A Landau-level droplet of 16 bosons at L = 12 with V₀, V₂ and V₄ repulsion: bounds from pair numbers

16 bosons in the plane are restricted to one Landau level, with orbitals of angular momentum 0, 1, 2, … and total angular momentum L = 12, which leaves 77 states. A pair of relative angular momentum m (even) has the energy V_m = 1 at m = 0, 0.5 at m = 2, 0.25 at m = 4 and 0 beyond. Bound the least interaction energy E.

After allowing for any numerical error, bounds are rounded outwards (lower ones down, upper ones up).

The energy is Σ V_m n_m, where n_m ≥ 0 is the mean number of pairs with that m, so conditions on the n_m bound it from below. The m of the 120 pairs sum to 16/2 times the part of L that isn't in the centre of mass, so Σ m n_m ≤ 16·12/2 = 96, a mean m ≤ 4/5. The optimum, on the convex hull of V_m, is n₀ = 72 and n₂ = 48, with V₀ = 1 and V₂ = 0.5, so E ≥ 72·1 + 48·0.5 → 96.00.

The guiding-centre structure factor at wave number √x is a mean square. Averaged over directions, that says S(x) = 8 exp(x/2) + Σ n_m L_m(x) ≥ 0, with Laguerre's L_m. That optimum satisfies this at all 19 points tried, so nothing is gained.

From above, the best single configuration, in the orbitals 0¹² 3⁴ (exponents are occupations), has n₀, n₂, …, n₁₂ ≈ 79.88, 37.13, 1.13, 1.88, 0, 0, 0 and, from all its unrounded n_m, E ≤ 98.72. Diagonalization gives 72.00, 48.00, 0, 0, 0, 0, 0 and E ≤ 96.01. So the pair bound is already sharp, to within 10⁻⁶ before rounding.

For L = 9 to 14, the best of these methods, rerun at each L, put E in [102.00, 102.01], [100.00, 100.01], [98.00, 98.01], [96.00, 96.01], [94.00, 94.01], [92.00, 92.01]. So it falls strictly on reaching L = 10, 11, 12, 13 and 14, where the lowest state can't be a centre-of-mass excitation.